Weighted cluster bounds for the spinless t–V model on the cubic lattice of linked octahedra at n = 5/6

Spinless fermions move on an infinite three-dimensional lattice with sites A, B, C, D, E and F in each cell. Each cell's bonds, with the far end's cell offset in brackets, are of two types:
  α: A–B, A–C, A–E, A–F, B–C, B–D, B–F, C–D, C–E, D–E, D–F, E–F
  β: A–D(1,0,0), B–E(0,1,0), C–F(0,0,1)
Each site has five bonds.

  H = Σ_bonds [−t T_ij + V n_i n_j],

with T_ij = c†_i c_j + h.c. and n_i = c†_i c_i. Here t = 1 and V = 2. There are n = 5/6 fermions per site, or 5 per cell, and e is the ground-state energy per site. How well do clusters of 2 to 14 sites bound e from below?

Bounds are rounded outwards (lower ones down, upper ones up), and a tiny safety margin can shift even round values. Unless stated otherwise, gaps and percentages come from the printed numbers.

Single bonds. Sharing each site's terms equally among its bonds writes H − μ Σ n_i, with μ = 15, as a sum of two-site operators h.
  α, 12 per cell: h = −T_12 + 2 n_1 n_2 − 3(n_1 + n_2). With N = 0 to 2 fermions the lowest levels are 0, −4 and −4.
  β, 3 per cell: the same h as α.
A cell has ⟨Σ n_i⟩ = 5, so e ≥ [12 × (−4) + 3 × (−4) + 15 × 5]/6 = 2.5000.

Upper bounds come from trial states. Uncorrelated sites, filled at random, have energy 125/36. A Hartree–Fock state in a doubled cell (densities that differ by up to 0.27 on equivalent sites) gives e ≤ 2.9645. Separate rods holding 13/15 of the bonds, in matrix-product states of bond dimension 20, give e ≤ 2.9964. A gap is the distance from a lower bound to 2.9645, relative to the energy 125/36 − 2.9645 ≈ 0.5077 gained over the uncorrelated sites.

Anderson's clusters. Averaging a ground state over the lattice's symmetries keeps its energy and gives equivalent terms equal means. All sites are equivalent. So if a cluster operator h has the same total coefficient, for each type of term, as one cell of H − μ Σ n_i, then 6e − 5μ = ⟨h⟩, which is at least the lowest level λ of h over all sectors of particle number. Each bound has its own best μ, and a cluster's means refer to a mixture of the lowest states of h with the right density. The table gives the lower bound on e when each total is shared equally, and when the shares are optimized. Sites are named by position, so B100 is site B of cell (1,0,0).
row | sites | shape | bonds | largest sector | equal weights | optimized | gap | seconds
(a) | A000 B000 E010 | path | 1α 1β | 3 | 1.7052 | 2.4999 | 92% | <0.1
(b) | A000 B000 C000 F001 | triangle, one dangling site | 3α 1β | 6 | 2.2281 | 2.8333 | 26% | <0.1
(c) | A000 B000 C000 D000 F001 | two triangles, one dangling site | 5α 1β | 10 | 1.9178 | 2.8333 | 26% | <0.1
(d) | A000 B000 C000 D000 E000 F001 | four triangles, one dangling site | 8α 1β | 20 | 1.7752 | 2.8333 | 26% | <0.1
(e) | A000 B000 C000 D000 E000 F000 F001 | eight triangles, one dangling site | 12α 1β | 35 | 2.1899 | 2.8707 | 18% | <0.1
(f) | A000 B000 C000 D000 E000 F000 F001 E010 | eight triangles, two dangling sites | 12α 2β | 70 | 2.3787 | 2.8840 | 16% | 0.1
(g) | A000 B000 C000 D000 E000 F000 A001 B001 F001 | nine triangles | 15α 1β | 126 | 2.0033 | 2.8784 | 17% | 0.2
(h) | A000 B000 C000 D000 E000 F000 F001 E010 D100 | eight triangles, three dangling sites | 12α 3β | 126 | 2.2866 | 2.8897 | 15% | 0.1
(i) | A000 B000 C000 D000 E000 F000 A001 B001 D001 F001 | ten triangles | 17α 1β | 252 | 1.9296 | 2.8801 | 17% | 0.3
(j) | A010 B100 A110 B110 C110 D110 E110 F110 E120 D210 | eight triangles, four dangling sites | 12α 4β | 252 | 2.0804 | 2.8955 | 14% | 0.2
(k) | A000 B000 C000 D000 E000 F000 A001 B001 C001 D001 E001 F001 | 16 triangles | 24α 1β | 924 | 2.0530 | 2.8922 | 14% | 0.6
(l) | A011 B101 C110 A111 B111 C111 D111 E111 F111 F112 E121 D211 | eight triangles, six dangling sites | 12α 6β | 924 | 1.6562 | 2.8969 | 13% | 0.4
(m) | A000 B000 C000 D000 E000 F000 A001 B001 C001 D001 E001 F001 E010 E011 | 16 triangles, two dangling sites | 24α 3β | 3432 | 2.4080 | 2.8966 | 13% | 2
With equal weights (c), (d), (e), (g), (h), (i), (j), (k) and (l) each lose to some smaller cluster. Optimized, (a) with 3 sites beats every equal-weight row. At equal size, optimized (h) beats (g), (j) beats (i) and (l) beats (k) despite having fewer bonds.

Number the sites as listed, from 1. Row (b) has bonds α 12 13 23, β 34. Its optimized weights, at μ = 13, round to
  h = −4 T_12 − 8(T_13 + T_23)/2 − 3 T_34 + 12.75 n_1 n_2 + 11.25(n_1 n_3 + n_2 n_3)/2 + 6 n_3 n_4 − 44.75(n_1 + n_2)/2 − 24.25 n_3 − 9 n_4.
With 0, 1, 2, … fermions the lowest levels are about 0.00, −31.24, −46.01, −48.000, −48.000. The proved minimum gives e ≥ [−48.0001 + 13 × 5]/6 ≥ 2.8333.

Row (h) has bonds α 12 13 15 16 23 24 26 34 35 45 46 56, β 19 28 37. In its certificate, at μ = 11.68, h is the sum over rows of the coefficient times the average of the operators.
operators | equal share | mean at equal shares (uncertified) | optimized coefficient, rounded
T_ij on α bonds, total −12:
  T_12, T_13, T_23 | 1/4 | 0.43 | −1.46
  T_15, T_16, T_24, T_26, T_34, T_35 | 1/2 | 0.17 | −8.23
  T_45, T_46, T_56 | 1/4 | 0.07 | −2.31
n_i n_j on α bonds, total 24:
  n_1 n_2, n_1 n_3, n_2 n_3 | 1/4 | 0.27 | 9
  n_1 n_5, n_1 n_6, n_2 n_4, n_2 n_6, n_3 n_4, n_3 n_5 | 1/2 | 0.53 | 11.79
  n_4 n_5, n_4 n_6, n_5 n_6 | 1/4 | 0.87 | 3.21
n_i, total −70.08:
  n_1, n_2, n_3 | 1/3 | 0.57 | −40.29
  n_4, n_5, n_6 | 1/3 | 0.93 | −21.57
  n_7, n_8, n_9 | 1/3 | 0.99 | −8.22
The terms that leave no choice add −3(T_19 + T_28 + T_37)/3 + 6(n_1 n_9 + n_2 n_8 + n_3 n_7)/3.
The levels are about 0.00, −15.58, −26.44, −34.71, −37.86, −39.59, −40.92, −41.062, −41.061, −40.08. The proved minimum gives e ≥ [−41.0621 + 11.68 × 5]/6 ≥ 2.8896. A separate certificate, not shown, has less rounded coefficients, and its own minimum over all particle numbers gives 2.8897. Equal weights let ⟨n_4 n_5⟩ exceed ⟨n_1 n_2⟩ by 0.60, and the optimum brings both to about 0.68.

Reweighting (h) gains 0.6031, or 89% of its gap at equal weights. By the unrounded bounds of separate runs, reweighting only n_i gives over 99% of that gain, only T_ij gives 19% and only n_i n_j gives 18%. Reweighting all but n_i gives 19%, all but T_ij gives over 99% and all but n_i n_j gives over 99%.

The gap 0.0748 of (h) splits among the terms of H by the difference of their uncertified means:
term | coefficient per site | mean in the bound | in the best trial state | part of the gap
T_ij on α bonds | −2 | 0.16660 | 0.15758 | 0.018
T_ij on β bonds | −0.5 | 0.30410 | 0.19064 | 0.057
n_i n_j on α bonds | 4 | 0.67708 | 0.67471 | −0.009
n_i n_j on β bonds | 1 | 0.66666 | 0.67606 | 0.009

Result: 2.8969 ≤ e ≤ 2.9645, a gap of 13%. The lower bound comes from row (l), by a separate certificate that is not shown.